Beyond T2 with three-electron density matrices: aluminium trichloride (AlCl₃) with Al–Cl1 at 2.5 Å, (8e, 8o)

The model geometry is planar D3h, with these bond lengths in Å: each Al–Cl 2.08. From there Al–Cl1 is set to 2.5 Å, the pieces moving rigidly. H is the Coulomb Hamiltonian of 8 electrons in the 8 natural orbitals of a ¹A₁ CASSCF/def2-SVP solution, with 28 inner orbitals (13 a₁, 2 a₂, 4 b₁, 9 b₂) kept full. This finite model is defined by its integrals in double precision, and its lower bounds say nothing about the continuum.

Orbitals (C2v labels; main atomic weights; outer means beyond the valence shells):
1 (b₁): π(Al–Cl2, Al–Cl3); Cl2/Cl3 3p 89%, Al 3p 10%
2 (a₁): σ(Al–Cl2, Al–Cl3); Cl2/Cl3 3p 74%, Al 3s 13%
3 (b₂): σ(Al–Cl2, Al–Cl3); Cl2/Cl3 3p 85%
4 (a₁): σ(Al–Cl1); Cl1 3p 77%, Al 3p 12%
5 (a₁): σ*(Al–Cl1); Al 3s 39%, Cl1 3p 20%, Al 3p 16%, non-valence 13%
6 (a₁): partly outer
7 (b₂): outer
8 (b₁): partly outer

The determinant Φ with occupations |22220000⟩ lies at −1620.0971 hartree. E is H's lowest singlet eigenvalue, in millihartree (mEh) from there, and −E will be called the correlation energy. How much of the gap that the two-electron conditions leave do the four three-electron conditions close, and which of them matter?

Energy bounds are rounded outwards (lower ones down, upper ones up). The gaps and percentages that follow come from the printed numbers.

⟨H⟩ is linear in the one- and two-electron density matrices (the moments), so its minimum under conditions that every state obeys is a lower bound, here certified in interval arithmetic. The minimizing moments are called the optimum. With annihilators a, occupations n = a†a and their total N, ⟨B†B⟩ ≥ 0 for any linear combination B of monomials aa (D), a†a† (Q) or a†a (G). For aaa (T1) or a†aa (T2), the three-electron terms cancel in ⟨B†B + BB†⟩ ≥ 0. The moments are spin-invariant, and obey the sum rules ⟨X(N − 8)⟩ = ⟨XS_z⟩ = 0 for X = 1 or a†a.

Full CI (492 ¹A₁ functions) gives a state Ψ with the leading weights |22220000⟩ 0.968, |22202000⟩ 0.013, |21120110⟩ 0.0040, |12120011⟩ 0.0018, |11220101⟩ 0.0017, |22201100⟩ 0.0015. Ψ proves E ≤ −41.6805 and is numerically exact, so a lower bound's gap to that is its own slack. With two-electron moments alone:
conditions | E ≥ | gap | gap over −E | seconds
DQG | −44.56 | 2.8795 | 6.9% | 0.2
DQG+T1 | −42.226 | 0.5455 | 1.3% | 0.5
DQG+T1+T2 | −41.7145 | 0.0340 | 0.082% | 2.6

T1 and T2 each ask only that a sum of two squares be positive. With three-electron moments as further unknowns, each square can be held positive alone: ⟨B†B⟩ ≥ 0 for B of type aaa (D3) and a†a†a† (Q3), which add up to T1, and a†aa (E3) and a†a†a (F3), which add up to T2. The sum rules, now also with X = a†a†aa, tie the 56 electron triples to the 28 pairs. The unknowns grow from 352 to 4,488, and the new conditions are matrices of these sizes, by spatial symmetry.
operators | a₁ | a₂ | b₁ | b₂
D3, Q3, spin 1/2 | 52 | 32 | 42 | 42
D3, Q3, spin 3/2 | 12 | 16 | 14 | 14
E3, F3, spin 1/2 | 160 | 96 | 128 | 128
E3, F3, spin 3/2 | 64 | 48 | 56 | 56

Each line below adds some of them to DQG+T1+T2. An eigenvalue is the least value of a condition's mean square over B with coefficients of norm 1, and the last column has those below −10⁻⁵ of the conditions left out, at the optimum found. That optimum is uncertified. Its three-electron moments do not enter ⟨H⟩ and need not be unique, so one violated inequality can sometimes be mended at no cost, even where the whole condition cannot.
added | E ≥ | gap over −E | share of the DQG+T1+T2 gap closed | seconds | eigenvalues
D3 and Q3 | −41.7145 | 0.082% | 0% | 62 | E3 −0.00037, F3 −0.00034
E3 | −41.6903 | 0.024% | 71% | 68 | Q3 −0.00010, F3 −0.00018
F3 | −41.6898 | 0.022% | 73% | 75 | D3 −0.00017, E3 −0.00024
E3 and F3 | −41.6823 | 0.0043% | 95% | 90 | –
all four | −41.6823 | 0.0043% | 95% | 87 | –

With D3 and Q3, the optimum violates E3, for example on orbitals 2, 3 [σ(Al–Cl2, Al–Cl3)], 6 [partly outer] and 7 [outer]. Take B₁ = a†₃↓a₆↑a₃↑ and B₂ = a†₂↓a₇↑a₃↑.
rounded mean of | Ψ | optimum
B₁†B₁ = n₃↑(1−n₃↓)n₆↑ = n₃↑n₆↑ − n₃↑n₃↓n₆↑ | 0.001159 | 0.001155
B₂†B₂ = (1−n₂↓)n₃↑n₇↑ | 0.000859 | 0.000854
B₁†B₂ = −n₃↑a†₂↓a†₆↑a₇↑a₃↓ | 0.000990 | 0.001004
In the last column the cross term's size exceeds the Cauchy–Schwarz limit √(0.001155×0.000854) = 0.000993. For B = 4B₁ − 5B₂, ⟨B†B⟩ = 16×0.001155 + 25×0.000854 − 40×0.001004 = −0.000330, against 0.000419 in Ψ. T2 lets this pass, because the optimum's ⟨BB†⟩ is about 0.045, which makes up for it. Imposing this 2×2 block alone gains next to nothing.

With E3, the optimum violates F3, for example on orbitals 1 [π(Al–Cl2, Al–Cl3)], 2, 3 [σ(Al–Cl2, Al–Cl3)], 7 [outer] and 8 [partly outer]. Take B₁ = a†₇↑a†₈↑a₂↓ and B₂ = a†₁↑a†₃↑a₂↓.
rounded mean of | Ψ | optimum
B₁†B₁ = n₂↓(1−n₇↑)(1−n₈↑) = n₂↓ − n₂↓n₇↑ − n₂↓n₈↑ + n₂↓n₇↑n₈↑ | 0.987139 | 0.987131
B₂†B₂ = (1−n₁↑)n₂↓(1−n₃↑) | 0.000535 | 0.000515
B₁†B₂ = n₂↓a†₁↑a†₃↑a₈↑a₇↑ | 0.022765 | 0.022782
In the last column the cross term's size exceeds the Cauchy–Schwarz limit √(0.987131×0.000515) = 0.022547. For B = B₁ − 40B₂, ⟨B†B⟩ = 0.987131 + 1600×0.000515 − 80×0.022782 = −0.011429, against 0.021939 in Ψ. T2 lets this pass, because the optimum's ⟨BB†⟩ is about 6.5, which makes up for it. Imposing this 2×2 block alone gains next to nothing.

With F3, the optimum violates E3, for example on orbitals 1 [π(Al–Cl2, Al–Cl3)], 4 [σ(Al–Cl1)], 5 [σ*(Al–Cl1)], 6 [partly outer], 7 [outer] and 8 [partly outer]. Take B₁ = a†₇↓a₆↑a₄↑, B₂ = a†₇↓a₅↑a₄↑ and B₃ = a†₁↓a₈↑a₇↑.
rounded mean of | Ψ | optimum
B₁†B₁ = n₄↑n₆↑(1−n₇↓) = n₄↑n₆↑ − n₄↑n₆↑n₇↓ | 0.003688 | 0.003692
B₂†B₂ = n₄↑n₅↑(1−n₇↓) | 0.001456 | 0.001463
B₃†B₃ = (1−n₁↓)n₇↑n₈↑ | 0.000013 | 0.000018
B₁†B₂ = n₄↑(1−n₇↓)a†₆↑a₅↑ | −0.002284 | −0.002292
B₁†B₃ = a†₄↑a†₆↑a₇↓a†₁↓a₈↑a₇↑ = a†₁↓a†₄↑a†₆↑a₈↑a₇↓a₇↑ | −0.000002 | −0.000014
B₂†B₃ = a†₄↑a†₅↑a₇↓a†₁↓a₈↑a₇↑ = a†₁↓a†₄↑a†₅↑a₈↑a₇↓a₇↑ | 0.000002 | −0.000053
For B = 2B₁ + 3B₂ + 4B₃, the last column gives ⟨B†B⟩ = 4×0.003692 + 9×0.001463 + 16×0.000018 − 12×0.002292 − 16×0.000014 − 24×0.000053 = −0.000777, against 0.000672 in Ψ. T2 lets this pass, because the optimum's ⟨BB†⟩ is about 16, which makes up for it. Imposing this 3×3 block alone gains next to nothing.

The optima can be compared with Ψ. In this selection, n with no arrow counts both spins.
rounded mean of | Ψ | all four | DQG+T1+T2 | DQG
n₁ | 1.994 | 1.994 | 1.994 | 1.992
n₂ | 1.985 | 1.985 | 1.985 | 1.985
n₃ | 1.985 | 1.985 | 1.985 | 1.984
n₄ | 1.970 | 1.970 | 1.970 | 1.969
n₅ | 0.032 | 0.032 | 0.032 | 0.034
n₆ | 0.014 | 0.014 | 0.014 | 0.015
n₇ | 0.012 | 0.012 | 0.012 | 0.013
n₈ | 0.007 | 0.007 | 0.007 | 0.009
a†₅↑a†₅↓a₄↓a₄↑ | −0.113 | −0.113 | −0.113 | −0.113
a†₇↑a†₇↓a₃↓a₃↑ | −0.035 | −0.035 | −0.035 | −0.032
a†₆↑a†₆↓a₂↓a₂↑ | −0.033 | −0.033 | −0.033 | −0.036

So −41.6823 ≤ E ≤ −41.6805. The three-electron conditions divide the gap by about 0.0340/0.0018 = 19, for 33 times the run time.